One electron on the bare nuclei of C₆H₅Cl (SMILES Clc1ccccc1)

The 12 nuclei of C₆H₅Cl are fixed by this idealized Z-matrix, in bohr and degrees:
Cl1
C2 Cl1 3.25
C3 C2 2.65 Cl1 120
C4 C3 2.65 C2 120 Cl1 180
C5 C4 2.65 C3 120 C2 0
C6 C5 2.65 C4 120 C3 0
C7 C6 2.65 C5 120 C4 0
H8 C3 2.05 C2 120 Cl1 0
H9 C4 2.05 C3 120 C2 180
H10 C5 2.05 C4 120 C3 180
H11 C6 2.05 C5 120 C4 180
H12 C7 2.05 C2 120 Cl1 0
One nonrelativistic electron in ℝ³ has H = −½Δ − Σ Zᵢ/rᵢ in atomic units. We enclose the deepest levels of this ion, C₆H₅Cl⁵⁷⁺.

Bounds are rounded outwards (lower ones down, upper ones up). Percentages come from the printed numbers.

Near a nucleus Z, the other 11 attract by Φ + U₁ + U₂ + …, where the multipole Uₗ has the angular mean square (Mₗrˡ)²/(2l+1), so M₁ is the field. Its 1s level should be near e = −Z²/2 − Φ. Distances are shown rounded, but all sums use them unrounded.
Cl1: Φ = 6/3.25 + 2×6/5.12 + 2×6/7.58 + 6/8.55 + 2×1/5.40 + 2×1/9.20 + 1/10.6 ≈ 7.157, so e ≈ −151.657. The fields, 0.57 from C2, 0.23 from C3, 0.23 from C7, 0.10 from C4 and 7 more, combine to M₁ = 1.33; M₂ = 0.276 and M₃ = 0.065.

Cutting space into disjoint balls and their exterior, with Neumann conditions, lowers every level. For a nucleus alone in a ball of radius d, the slopes of hydrogen's regular s and p solutions at Zd give floors, in units of Z²: Cl (d = 0.9) has its first two levels above −0.501×289 and −0.126×289; C (d = 0.7) has no level under −0.522×36; H (d = 0.6) has no level under −2.557. In Cl1's ball the others attract by at most Σ Z/(distance − 0.9) ≈ 6/2.35 + 2×6/4.22 + 2×6/6.68 + 6/7.65 + 2×1/4.50 + 2×1/8.30 + 1/9.7, which rounds up to 8.8. The exterior's potential is harmonic, so it is lowest on some ball's surface. For each ball, here are that attraction, the floors under its first two levels, and the floor under the potential on its surface.
ball | others | first | second | surface
Cl1 | 8.8 | −153.6 | −45.3 | −27.7
C2 | 18.3 | −37.1 | – | −26.9
C3, C7 | 16.0 | −34.8 | – | −24.6
C4, C6 | 14.7 | −33.5 | – | −23.3
C5 | 14.4 | −33.2 | – | −23.0
H8 (the worst H) | 14.7 | −17.3 | – | −16.4
So at most one level lies under ρ = −45.3, set by Cl1's second level, and the ground energy is at least −153.6, against −1682 for the united atom. The balls tried give no ρ a full hartree above the 1s levels of C, so those aren't enclosed.

With that count, Temple's lower bound lies about σ²/(−45.3 − e) under the energy of a trial function with variance σ². A plain 1s has σ² ≈ M₁²/Z² + 9M₂²/2Z⁴ + 45M₃²/Z⁶. The factor 1 + Σ Uₗ(1/(lZ²) + r/((l+1)Z)), over l ≤ L, cancels those multipoles and gains about 9M₁²/4Z⁴ + 15M₂²/2Z⁶ + 525M₃²/8Z⁸.
Cl1: σ² ≈ 1.33²/289 + 0.276²/18560 + 0.065²/536390 ≈ 0.0061, and with every remainder bounded it is at most 0.0062, costing 0.0062/106 = 5.8×10⁻⁵. Polarizing gains 4.8×10⁻⁵ + 2.4×10⁻⁸ + 4.0×10⁻¹¹, and leaves σ² ≤ 4.5×10⁻⁶, 2.6×10⁻⁸, 1.7×10⁻⁸ for L = 1, 2, 3.

Temple's and Ritz's bounds take 0.1 s of interval arithmetic. The table has the level's enclosure without polarization, its widths before rounding as L grows, and the best enclosure.
level | near | L=0 | widths at L=1, 2, 3 | best | width/Φ
1 | Cl1 | [−151.657484, −151.657425] | 4×10⁻⁸, 2×10⁻¹⁰, 1×10⁻¹⁰ | [−151.657473243, −151.657473242] | 1×10⁻⁸%

To more digits Cl1's e is in [−151.6574253, −151.6574252], so level 1 lies between 4.79×10⁻⁵ and 4.81×10⁻⁵ below it. The balls' −153.6 was 1.3% too low.